Ising model on the triangular lattice, with J₁, J₂, W and h

The infinite triangular lattice consists of the integer points (x, y), with metric R² = x² + xy + y². Each site has a spin σ = ±1, and H = Σ J σᵢσⱼ + Σ W σᵢσⱼσₖ − Σ h σᵢ, counting each pair once, with couplings labelled by symmetry class. W acts on every image of the equilateral triangle (0,0), (1,0), (0,1) (2 per site).

class | R² | example | pairs per site
1 | 1 | (0,0) to (1,0) | 3
2 | 3 | (0,0) to (1,1) | 3

Bound the ground-state energy per site, E₀, for (J₁, J₂, W, h) = (−3, 2, 1, 1), (3, 1, 1, 10), (4, 1, 1, 1), (4, −1, −1, 5) and (5, −1, 2, 1).

With spatial averages M = ⟨σ⟩, C = ⟨σᵢσⱼ⟩ and T = ⟨σᵢσⱼσₖ⟩, the energy per site is E = 3J₁C₁ + 3J₂C₂ + 2WT − hM. An inequality that holds in every state of a small cluster can be averaged over all the cluster's symmetry images. That makes it a linear constraint on these moments in any configuration, periodic or not. Below, a, b, c, … are the values on a cluster's sites, in order, and brackets give the classes of their pairs. Each step adds a constraint that the last optimum violates, and minimizes E again. The steps were picked from a wider search, with the final certificate known.

For (−3, 2, 1, 1), E = −M − 9C₁ + 6C₂ + 2T. Term by term, E ≥ −18 at the moments (M, C₁, C₂, T) = (1, 1, −1, −1).
On the pair a (0,0), b (1,1) [in class 2], L₁ = ⟨(1−a)(1−b)⟩ = 1 − 2M + C₂ ≥ 0. It was −2 at the last optimum; now linear programming gives E ≥ −17 at (0, 1, −1, −1).
On the triangle a (0,0), b (1,0), c (1,1) [ab, bc in class 1; ac in 2], ⟨(a−b+c)²⟩ = 3 − 4C₁ + 2C₂ ≥ 1, as the sum is odd, so L₂ = 1 − 2C₁ + C₂ ≥ 0. It was −2; now E ≥ −8 at (0, 0, −1, −1).
On (2,0), (0,1), (1,2) [all pairs in class 2], (a+b+c)² ≥ 1 gives L₃ = 1 + 3C₂ ≥ 0. It was −2; now E ≥ −22/3 at (1/3, 1/3, −1/3, −1).
On (0,0), (1,0), (0,1), add these lines, whose means follow the arrows:
  −(a + b + c) → −3M
  −(ab + ac + bc) → −3C₁
  3abc → 3T
Over 2³ states the least sum is −3, so L₄ = 1 − M − C₁ + T ≥ 0. It was −2/3; now E ≥ −20/3 at (−1/3, 1/3, −1/3, −1).
On the centred triangle a (1,−1), b (−1,0), c (0,0), d (0,1) [ac, bc, cd in 1; ab, ad, bd in 2], ⟨(a+b−c+d+1)²⟩ = 5 + 4M − 6C₁ + 6C₂ ≥ 1, so L₅ = 2 + 2M − 3C₁ + 3C₂ ≥ 0. It was −2/3; now E ≥ −19/3 at (0, 1/3, −1/3, −2/3).
On the rhombus a (0,0), b (1,0), c (0,1), d (1,1), add:
  −(a + d) → −2M
  −(ab + ac + bd + cd) → −4C₁
  2ad → 2C₂
  abc + bcd → 2T
Over 2⁴ states the least sum is −2, so L₆ = 1 − M − 2C₁ + C₂ + T ≥ 0. It was −2/3; now E ≥ −5 at (0, 1/3, −1/3, 0).
The certificate is E + 5 = (7/4)L₂ + (1/4)L₃ + (1/2)L₅ + 2L₆, in which no term is negative. From above, a search of periodic cells suggests σ = −1 only where y ≡ 0, 1 mod 4 (4-site cell). Per cell 4 of 12 and 8 of 12 pairs are antiparallel, which matches the optimum, so E₀ = −5.
Relative to the ordering energy (a uniformly random configuration’s energy minus this one’s), 5, the gap went 260%, 240%, 60%, 47%, 33%, 27%, 0, and dropping one constraint reopens it to 20% (L₂), 4.0% (L₃), 20% (L₅) or 27% (L₆). For general couplings the multipliers are (3h − 6J₁ − 14W)/4 on L₂, (2J₁ + 4J₂ − 2W + h)/4 on L₃, (2W − h)/2 on L₅ and 2W on L₆. Varying h alone, the proof holds for 0 ≤ h ≤ 2.

For (3, 1, 1, 10), E = −10M + 9C₁ + 3C₂ + 2T. With L₁ to L₆, E ≥ −18 at (1, −1, 1, −1).
On (0,0), (1,0) [in class 1], L₇ = ⟨(1−a)(1−b)⟩ = 1 − 2M + C₁ ≥ 0. It was −2; now E ≥ −12 at (0, −1, −1/3, −1).
On (0,0), (1,0), (0,1) [all pairs in class 1], (a+b+c)² ≥ 1 gives L₈ = 1 + 3C₁ ≥ 0. It was −2; now E ≥ −28/3 at (1/3, −1/3, −1/3, −1).
On the sites of L₆, add:
  ad → C₂
  abc + bcd → 2T
Over 2⁴ states the least sum is −1, so L₉ = 1 + C₂ + 2T ≥ 0. It was −4/3; now E ≥ −8 at (1/3, −1/3, −1/3, −1/3).
On (0,0), (1,0), (0,1) [all pairs in class 1; abc in T], L₁₀ = ⟨(1−a)(1−b)(1−c)⟩ = 1 − 3M + 3C₁ − T ≥ 0. It was −2/3; now E ≥ −6 at (1/2, 0, 0, −1/2).
The certificate is E + 6 = (1/2)L₁ + (5/2)L₉ + 3L₁₀. Take σ = −1 only at (0,0), with periods (2,0), (0,2) (4-site 2×2 cell). Per cell 6 of 12 and 6 of 12 pairs are antiparallel, which matches the optimum, so E₀ = −6.
Relative to the ordering energy, 6, the gap went 200%, 100%, 56%, 33%, 0, and dropping one constraint reopens it to 1.2% (L₁), 56% (L₉) or 33% (L₁₀). The simpler choice of σ = −1 only where x − y ≡ 0 mod 3 (3-site √3×√3 cell) has moments (1/3, −1/3, 1, −1), so the certificate's nonzero term is L₁ = 4/3, and it lies (1/2)·(4/3) = 2/3 above the lower bound.

For (4, 1, 1, 1), E = −M + 12C₁ + 3C₂ + 2T. With L₁ to L₁₀, E ≥ −52/9 at (1/9, −1/3, −1/3, −1/3).
On the sites of L₅, ⟨(a+b+c+d−1)²⟩ = 5 − 8M + 6C₁ + 6C₂ ≥ 1, so L₁₁ = 2 − 4M + 3C₁ + 3C₂ ≥ 0. It was −4/9; now E ≥ −17/3 at (0, −1/3, −1/3, −1/3).
On the sites of L₁₀, L₁₂ = ⟨(1+a)(1+b)(1+c)⟩ = 1 + 3M + 3C₁ + T ≥ 0. It was −1/3; now E ≥ −38/7 at (1/7, −1/3, −1/7, −3/7).
On the rhombus a (0,0), b (1,0), c (0,1), d (1,1) [ab, ac, bc, bd, cd in 1; ad in 2], ⟨(a+b+c+d−1)²⟩ = 5 − 8M + 10C₁ + 2C₂ ≥ 1, so L₁₃ = 2 − 4M + 5C₁ + C₂ ≥ 0. It was −8/21; now E ≥ −71/14 at (1/14, −2/7, −2/7, −5/14).
On the sites of L₆, add:
  −(a + d) → −2M
  ab + ac + bd + cd → 4C₁
  2ad → 2C₂
  abc + bcd → 2T
Over 2⁴ states the least sum is −2, so L₁₄ = 1 − M + 2C₁ + C₂ + T ≥ 0. It was −2/7; now E ≥ −5 at (0, −1/3, −1/3, 0).
The certificate is E + 5 = (7/4)L₈ + (5/8)L₁₁ + (7/8)L₁₂ + (9/8)L₁₄. Take σ = −1 only where y ≡ 0 mod 2 (2-site cell). Per cell 4 of 6 and 4 of 6 pairs are antiparallel, which matches the optimum, so E₀ = −5.
Relative to the ordering energy, 5, the gap went 16%, 13%, 8.6%, 1.4%, 0, and dropping one constraint reopens it to 6.7% (L₁₂) or 1.4% (L₁₄). Dropping just L₈ or L₁₁ costs nothing. As C₂ = −1/3 − (2/3)L₈ + (1/2)L₁₁ + (1/2)L₁₂ − (1/2)L₁₄, any configuration within ε of E₀ has −1/3 − (4/9)ε ≤ C₂ ≤ −1/3 + (4/5)ε.

For (4, −1, −1, 5), E = −5M + 12C₁ − 3C₂ − 2T. With L₁ to L₁₄, E ≥ −22/3 at (−1/3, −1/3, 1, 1).
The certificate is E + 22/3 = (7/3)L₈ + (5/3)L₁₀ + 3(1 − C₂) + (1/3)(1 − T). Take σ = +1 only where x − y ≡ 0 mod 3 (3-site √3×√3 cell). Per cell 6 of 9 and 0 of 9 pairs are antiparallel, which matches the optimum, so E₀ = −22/3.
Relative to the ordering energy, 22/3, dropping one constraint reopens the gap to 45% (L₁₀). Dropping just L₈ costs nothing. For general couplings the multipliers are (3J₁ − h)/3 on L₈, h/3 on L₁₀, −3J₂ on (1 − C₂) and (−6W − h)/3 on (1 − T). Varying W alone, the proof holds for W ≤ −5/6. Above −5/6 the structure is beaten by σ = −1 only where x − y ≡ 0 mod 3 (3-site √3×√3 cell), with moments (1/3, −1/3, 1, −1).

For (5, −1, 2, 1), E = −M + 15C₁ − 3C₂ + 4T. With L₁ to L₁₄, E ≥ −37/3 at (1/3, −1/3, 1, −1).
The certificate is E + 37/3 = (1/2)L₇ + (29/6)L₈ + 3(1 − C₂) + 4(1 + T). Take σ = −1 only where x − y ≡ 0 mod 3 (3-site √3×√3 cell). Per cell 6 of 9 and 0 of 9 pairs are antiparallel, which matches the optimum, so E₀ = −37/3.
As M = 1/3 − (1/2)L₇ + (1/6)L₈, any configuration within ε of E₀ has 1/3 − ε ≤ M ≤ 1/3 + (1/29)ε.

The searches whose results were kept took 0.5 s.